Casimir inequalities for a spin-½ Heisenberg strip with three sites and one hexagon per cell

Each cell n ∈ ℤ has spins aₙ, bₙ and cₙ of length ½ (ħ = 1), and

H = Σₙ [aₙ·bₙ + aₙ·cₙ + cₙ·aₙ₊₂ + bₙ·bₙ₊₁].

Bound the ground-state energy per cell, e, in exact rationals by adding angular momenta.

Bounds and percentage ranges are rounded outwards (lower ends down, upper ends up), but a fraction's decimal after ≈ is rounded to the nearest. The gap and percentages come from the printed bounds.

Averaged over n, let x = ⟨aₙ·bₙ⟩, y = ⟨aₙ·cₙ + cₙ·aₙ₊₂⟩/2 and z = ⟨bₙ·bₙ₊₁⟩, so that e = x + 2y + z. A block here is two groups of spins, with one coupling inside each and one between them. The pairs in a group of total length A add up to [A(A + 1) − Σs(s + 1)]/2, and groups of lengths A ≥ B have a scalar product in [−B(A + 1), AB]. A block's lowest level, averaged over its images under the lattice's symmetries, is a linear inequality on the means, and a linear program combines these.

Single bonds give x ≥ −3/4, y ≥ −3/4 and z ≥ −3/4, so e ≥ −3/4 − 3/2 − 3/4 = −3.

Blocks of three spins:
- b₂·(b₁ + a₂) ≥ −½×(1 + 1), so x + z ≥ −1 (the last optimum had −3/2).
- c₁·(a₁ + a₃) ≥ −½×(1 + 1), so y ≥ −1/2 (was −3/4).
Then e = (x + z) + 2y ≥ −1 − 1 = −2. An optimal point is x = −1/2, y = −1/2, z = −1/2.

Blocks of four spins:
- a₃·(c₁ + b₃ + c₃) ≥ −½×(3/2 + 1), so x + 2y ≥ −5/4 (was −3/2).
- b₂·(b₁ + a₂ + b₃) ≥ −½×(3/2 + 1), so x + 2z ≥ −5/4 (was −3/2).
Then e = (1/2)(x + 2y) + (1/2)(x + 2z) + y ≥ −5/8 − 5/8 − 1/2 = −7/4 = −1.75. An optimal point is x = −1/4, y = −1/2, z = −1/2. Such blocks of five or six gain nothing in x, y and z alone.

All two-group blocks of up to six among nine consecutive spins (ordered a₁, b₁, c₁, a₂, …), with 18 unknowns, stay at −7/4.

From above, take products of blocks in which two groups at full length are coupled to their least total spin. The projection theorem gives the moments, and a bond between blocks has their product. Periods of 1, 2 and 3 cells were searched.
- Single spins, repeated every two cells: point a₁, b₂, c₂ up and b₁, c₁, a₂ down. Then x = −1/4, y = −1/4 and z = −1/4, so e ≤ −1.
- Pairs, repeated every two cells: couple a₁ with c₁ to a singlet, so that ⟨a₁·c₁⟩ = −3/4; likewise b₁ with b₂; likewise a₂ with c₂. Then x = 0, y = (−2×3/4 + 2×0)/4 = −3/8 and z = (−3/4 + 0)/2 = −3/8, so e ≤ −9/8 = −1.125.
- Up to five spins, repeated every two cells: couple b₁ + c₁ (spin 1) with a₁ to total spin ½, pointing up, so that, for example, ⟨a₁·b₁⟩ = −1/2, ⟨bᶻ₁⟩ = 1/3 and ⟨aᶻ₁⟩ = −1/6; likewise b₂ + c₂ with a₂, pointing down. Then x = −1/2, y = (−2×1/2 − 2×1/18)/4 = −5/18 and z = −1/9, so e ≤ −7/6 ≈ −1.1667.

Numerically, weighted clusters of 13 spins certify e ≥ −1.593 (0.6 s for the best cluster tried), and a matrix-product state of bond dimension 32 certifies e ≤ −1.515 (1 s). The gap between the rational bounds −7/4 and −7/6 is 0.5833, about 39% of |e| ≈ 1.515. By the numerical bounds, the rational lower bound's own error is 26 to 41% of that gap.

The matrix-product state has x = −0.327, y = −0.406 and z = −0.376 (uncertified). Its excess over −7/4, which includes its own error, is the sum of each inequality's slack times its multiplier:

inequality | slack | multiplier | product
x + 2y ≥ −5/4 | 0.111 | 1/2 | 0.056
x + 2z ≥ −5/4 | 0.171 | 1/2 | 0.086
y ≥ −1/2 | 0.094 | 1 | 0.094

These products, from the rounded means, add up to 0.236.